Dicke model of 5 qubits with a diamagnetic term

N = 5 qubits with Pauli matrices X, Y, Z couple to an untruncated mode through q = a + a† and y = ΣXᵢ/√N. In units of a's quantum,
H = a†a + 0.5ΣZᵢ + 0.1q² + 0.6qy.
Enclose the ground energy E over all spin sectors, and ⟨q²⟩.

Bounds are rounded outwards (lower ones down, upper ones up), and product states' energies are rounded up. Gaps come from the printed numbers.

With |A|² = A†A, a†a = |a − a†|²/4 + q²/4 − 1/2, so the commuting coordinates x = (q, y) have the potential xᵀKx/4, with K = [1.4, 1.2; 1.2, 0]. The qubits' splitting is Δ = 1. If their total spin were an oscillator (Holstein–Primakoff), the squared frequencies would be the eigenvalues of diag(1, 1)(K + diag(0, 1)), so z² − 2.4z − 0.04 = 0 and z ≈ −0.0166, 2.42. A negative root means that ⟨X⟩ = 0 is unstable at large N, so there is no estimate. A product state with ⟨X⟩ = 0.234, and each mode in its best Gaussian state, gives E ≤ −2.409. Ritz's method on 486 permutation-symmetric states about ⟨X⟩ = 0 gives E ≤ −2.609, a gain of C ≈ 0.200.

From below, subtract |A|²/4 for one operator A on each mode and each qubit, as if the ground state were a Gaussian in x.
For a: A = (a − a†) + 1.02q + 0.67y. Its commutator leaves (1.02 − 1)/2 = 0.01.
For a qubit: A = −icY + 1.1(X − y/√5) + (0.58q + 0.86y)/√5. Its own X has the weight 1.1 + (0.86 − 1.1)/5 = 1.052, so c = 1/1.052 ≈ 0.95057 makes the commutator supply 0.5Z. In the sum over the group, Σ(X − y/√N)² = N − y² and its cross terms cancel, so the group costs 5(c² + 1.1²)/4 ≤ 2.642.
Let W's rows be the linear forms in x that end each A. What is left of K is
K + diag(0, 1.1²) − WᵀW = [0.0232, 0.0178; 0.0178, 0.0215].
That is positive semidefinite, with the nonzero pivots 0.023, 0.0078, so E ≥ 0.01 − 2.642 = −2.632.

With more digits, and with parts of W left out:
restriction | lower bound | gap/C | time
no x in the mode's A (adiabatic) | −3.001 | 2.0 | 20 ms
W diagonal | −3.191 | 2.9 | 20 ms
no q in the qubits' A | −2.744 | 0.68 | 10 ms
no y in the mode's A | −2.814 | 1.0 | 10 ms
no restriction | −2.623 | 0.070 | 10 ms

Re-optimized squares give H + 0.05q² ≥ −2.546 and H − 0.05q² ≥ −2.729. Subtracting E ≤ −2.609 and dividing shows 1.26 ≤ ⟨q²⟩ ≤ 2.4 in the ground state, where a's vacuum has 1.

With one thing changed, and C taken afresh in each row:
change | product state's ⟨X⟩ | its energy | oscillator estimate | E | gap/C
mode–qubit couplings × 0.25 | 0 | −2.4083920 | −2.4172830 | [−2.4172587, −2.4172513] | 8.4e-4
× 0.5 | 0 | −2.40839 | −2.44648 | [−2.44598, −2.44581] | 0.0045
× 0.75 | 0 | −2.4083 | −2.5080 | [−2.5035, −2.5019] | 0.017
× 1.5 | 0.902 | −3.341 | unstable | [−3.539, −3.399] | 2.4
× 2 | 0.97 | −5.355 | unstable | [−5.488, −5.370] | 7.9
each N × 4 | 0.234 | −9.912 | unstable | [−10.169, −10.151] | 0.075
each N × 20 | 0.234 | −49.928 | unstable | [−50.220, −50.197] | 0.086